Whole electrons as constraints: the cyanate ion (NCO⁻) as the C–N bond stretches, (8e, 8o)

The model geometry is linear, with these bond lengths in Å: C–O 1.22; C–N 1.19. From there C–N is set to r = 1.19, 1.7, 2 and 2.4 Å, the pieces moving rigidly. At each point H is the Coulomb Hamiltonian of 8 electrons in the 8 active orbitals of a ¹A₁ CASSCF/cc-pVDZ solution, with 7 inner orbitals (5 a₁, 1 b₁, 1 b₂) kept full. This finite model is defined by its integrals in double precision, and its lower bounds say nothing about the continuum.

The active orbitals are rotated to diagonalize their Löwdin population on one side of the bond, A (O and C), assigned to A if that exceeds ½, and made natural within each side. At 2.4 Å, A has orbitals 1, 2, 3, 4 and 5 of these (C2v labels):
1 (a₁): σ(C–O); O 2p 60%, C 2s 23%
2 (a₁): σ on C; C 2s 57%, C 2p 36%
3 (b₁): π*(C–O); C 2p 73%, O 2p 18%
4 (b₂): π*(C–O); C 2p 73%, O 2p 18%
5 (a₁): σ*(C–O); C 2p 39%, O 2p 21%, C 2s 15%, non-valence 11%
6 (b₁): N 2pπ
7 (b₂): N 2pπ
8 (a₁): N 2pσ

E(r) is H's lowest singlet eigenvalue, in millihartree (mEh) from −167.331 hartree, and the stretching energy is E(2.4 Å) − E(1.19 Å). Do the density-matrix lower bounds share out fractions of an electron, and what does it buy to forbid that?

Energy bounds are rounded outwards (lower ones down, upper ones up). The gaps and percentages that follow come from the printed numbers.

⟨H⟩ is linear in the one- and two-electron density matrices (the moments), so its minimum under conditions that every state obeys is a lower bound, here certified in interval arithmetic. The minimizing moments are called the optimum. With annihilators a, occupations n = a†a and their total N, ⟨B†B⟩ ≥ 0 for any linear combination B of monomials aa (D), a†a† (Q) or a†a (G). For aaa (T1) or a†aa (T2), the three-electron terms cancel in ⟨B†B + BB†⟩ ≥ 0. The moments are spin-invariant, and obey the sum rules ⟨X(N − 8)⟩ = ⟨XS_z⟩ = 0 for X = 1 or a†a.

A count K, meaning a sum of occupations with integer coefficients, has integer eigenvalues, so ⟨(K − j)(K − j − 1)⟩ ≥ 0 for every whole j. This cut is linear in the moments. It says that if ⟨K⟩ has the fractional part f, then K's variance is at least f(1 − f), where G only asks for 0.

Full CI gives a numerically exact trial state Ψ, and a stretching energy of 328.44 mEh. Each lower bound below is followed by its gap to the trial energy, as a share of that. N_A counts the active electrons on A, and is listed by its mean and variance (rounded and uncertified). A ! marks a variance that no state could have.
r | E ≤ | N_A in Ψ | E ≥ by DQG | its N_A | E ≥ by DQG+T1+T2 | its N_A
1.19 Å | 0.500 | 4.499, 0.842 | −8.73 (2.8%) | 4.501, 0.815 | −0.095 (0.18%) | 4.500, 0.837
1.7 Å | 165.90 | 4.379, 0.554 | 145.8 (6.1%) | 4.392, 0.494 | 163.26 (0.80%) | 4.382, 0.535
2 Å | 257.99 | 4.419, 0.426 | 231.4 (8.1%) | 4.433, 0.343 | 252.91 (1.5%) | 4.419, 0.388
2.4 Å | 328.94 | 4.473, 0.310 | 295.0 (10%) | 4.473, 0.195 ! | 320.32 (2.6%) | 4.463, 0.246 !
So at 2.4 Å, DQG and DQG+T1+T2 share the charge between the sides as no state or mixture of states could.

At 2.4 Å, Ψ has the leading weights |22000220⟩ 0.304, |22100120⟩ 0.200, |22010210⟩ 0.200, |21100121⟩ 0.066 (digits are occupations), and the mean occupations 1.99, 1.78, 0.35, 0.35, 0.01, 1.59, 1.59, 0.35. The DQG optimum has 1.98, 1.74, 0.37, 0.37, 0.02, 1.53, 1.53, 0.46. A search over coefficients 0 and ±1 now adds, at first one at a time, cuts that are violated by over 0.001 (n with no arrow counts both spins). Each line describes the optimum under the cuts above it, only the first few are shown, and a sum marked ≈ was taken before rounding. From DQG, each line's cut is the best of up to six tried, except an opening one for N_A.

From DQG, where E ≥ 295.0:
K = N_A = n₁ + n₂ + n₃ + n₄ + n₅ has the mean 1.983 + 1.735 + 0.369 + 0.369 + 0.016 ≈ 4.473 and, from its terms' variances and covariances, the variance 0.032 + 0.261 + 0.266 + 0.266 + 0.031 + 2(0.020 − 0.015 − 0.015 − 0.028 − 0.118 − 0.118 − 0.013 − 0.054 + 0.006 + 0.006) ≈ 0.195, below 0.473×0.527 = 0.249 (in Ψ, 4.473 and 0.310). Imposing ⟨(K − 4)(K − 5)⟩ ≥ 0 gives E ≥ 297.5, with 7.4% of the gap closed.
K = n₆ + n₇ + n₈ − n₁ − n₅ has the mean 1.5377 and the variance 0.2404, below 0.5377×0.4623 = 0.2486 (in Ψ, 1.5260 and 0.3160). Imposing ⟨(K − 1)(K − 2)⟩ ≥ 0 gives E ≥ 297.8, with 8.2% of the gap closed so far.
K = n₂↑ + n₅↑ + n₈↑ − n₂↓ − n₅↓ has the mean 0.224 and the variance 0.164, below 0.224×0.776 = 0.174 (in Ψ, 0.177 and 0.159). Imposing ⟨K(K − 1)⟩ ≥ 0 gains next to nothing.
K = n₁↑ + n₃↓ + n₅↑ has the mean 1.1874 and the variance 0.1487, below 0.1874×0.8126 = 0.1523 (in Ψ, 1.1747 and 0.1453). Imposing ⟨(K − 1)(K − 2)⟩ ≥ 0 gives E ≥ 297.9, with 8.5% of the gap closed so far.
K = n₁↑ + n₄↓ + n₅↑ has the mean 1.1872 and the variance 0.1469, below 0.1872×0.8128 = 0.1522 (in Ψ, 1.1747 and 0.1453). Imposing ⟨(K − 1)(K − 2)⟩ ≥ 0 gives E ≥ 298.3, with 9.7% of the gap closed so far.

From DQG+T1+T2, where E ≥ 320.32:
K = N_A = n₁ + n₂ + n₃ + n₄ + n₅ has the mean 4.4627 and the variance 0.2457, below 0.4627×0.5373 = 0.2486 (in Ψ, 4.4728 and 0.3096). Imposing ⟨(K − 4)(K − 5)⟩ ≥ 0 gains next to nothing.

At 1.7 Å, the orbitals are 1 [σ(C–O), a₁], 2 [σ on C, a₁], 3 [π*(C–O), b₁], 4 [π*(C–O), b₂], 5 [σ*(C–O), a₁], 6 [N 2pπ, b₁], 7 [N 2pπ, b₂] and 8 [N 2pσ, a₁], with the first 5 on A. Ψ has the leading weights |21110111⟩ 0.163, |21100121⟩ 0.155, |21010211⟩ 0.155, |22100120⟩ 0.090, and the mean occupations 1.99, 1.15, 0.61, 0.61, 0.01, 1.39, 1.39, 0.85. The DQG optimum has 1.98, 1.15, 0.62, 0.62, 0.02, 1.38, 1.38, 0.85.

From DQG, where E ≥ 145.8:
K = n₁↑ + n₅↑ − n₂↓ has the mean 0.4241 and the variance 0.2426, below 0.4241×0.5759 = 0.2442 (in Ψ, 0.4251 and 0.2464). Imposing ⟨K(K − 1)⟩ ≥ 0 gains next to nothing.
K = n₁↑ + n₄↓ + n₅↑ has the mean 1.3102 and the variance 0.2121, below 0.3102×0.6898 = 0.2140 (in Ψ, 1.3073 and 0.2147). Imposing ⟨(K − 1)(K − 2)⟩ ≥ 0 gives E ≥ 145.92, with 0.6% of the gap closed so far.
K = n₁↑ + n₃↓ + n₅↑ has the mean 1.3097 and the variance 0.2108, below 0.3097×0.6903 = 0.2138 (in Ψ, 1.3073 and 0.2147). Imposing ⟨(K − 1)(K − 2)⟩ ≥ 0 gives E ≥ 146.08, with 1.4% of the gap closed so far.
K = n₁↑ + n₃↑ + n₅↑ has the mean 1.3103 and the variance 0.2125, below 0.3103×0.6897 = 0.2140 (in Ψ, 1.3073 and 0.2143). Imposing ⟨(K − 1)(K − 2)⟩ ≥ 0 gains next to nothing.
K = n₁↑ + n₄↑ + n₅↑ has the mean 1.3101 and the variance 0.2114, below 0.3101×0.6899 = 0.2139 (in Ψ, 1.3073 and 0.2143). Imposing ⟨(K − 1)(K − 2)⟩ ≥ 0 gives E ≥ 146.18, with 1.9% of the gap closed so far.

The lower bounds after up to 16 such cuts each (at most 12 a round), with the share of each gap that the cut for N_A alone closes, and that all of them close (– if the search found none violated by over 0.001 at the start, or there was no gap):
r | DQG and cuts | N_A alone | all cuts | DQG+T1+T2 and cuts | N_A alone | all cuts
1.19 Å | −8.67 (2.8%) | – | 0.7% | −0.095 (0.18%) | – | –
1.7 Å | 146.18 (6.0%) | – | 1.9% | 163.26 (0.80%) | – | –
2 Å | 231.9 (7.9%) | – | 1.9% | 252.91 (1.5%) | – | –
2.4 Å | 298.4 (9.3%) | 7.4% (E ≥ 297.5) | 10% | 320.33 (2.6%) | 0.1% (E ≥ 320.33) | 0.1%

At 2.4 Å, DQG with cuts (4.6 s, the whole search included) is still looser than DQG+T1+T2 without (2.1 s). In this orbital space the stretching energy is at least 295.0 − 0.500 = 294.5 mEh by DQG, and at least 320.33 − 0.500 = 319.83 by DQG+T1+T2 and cuts.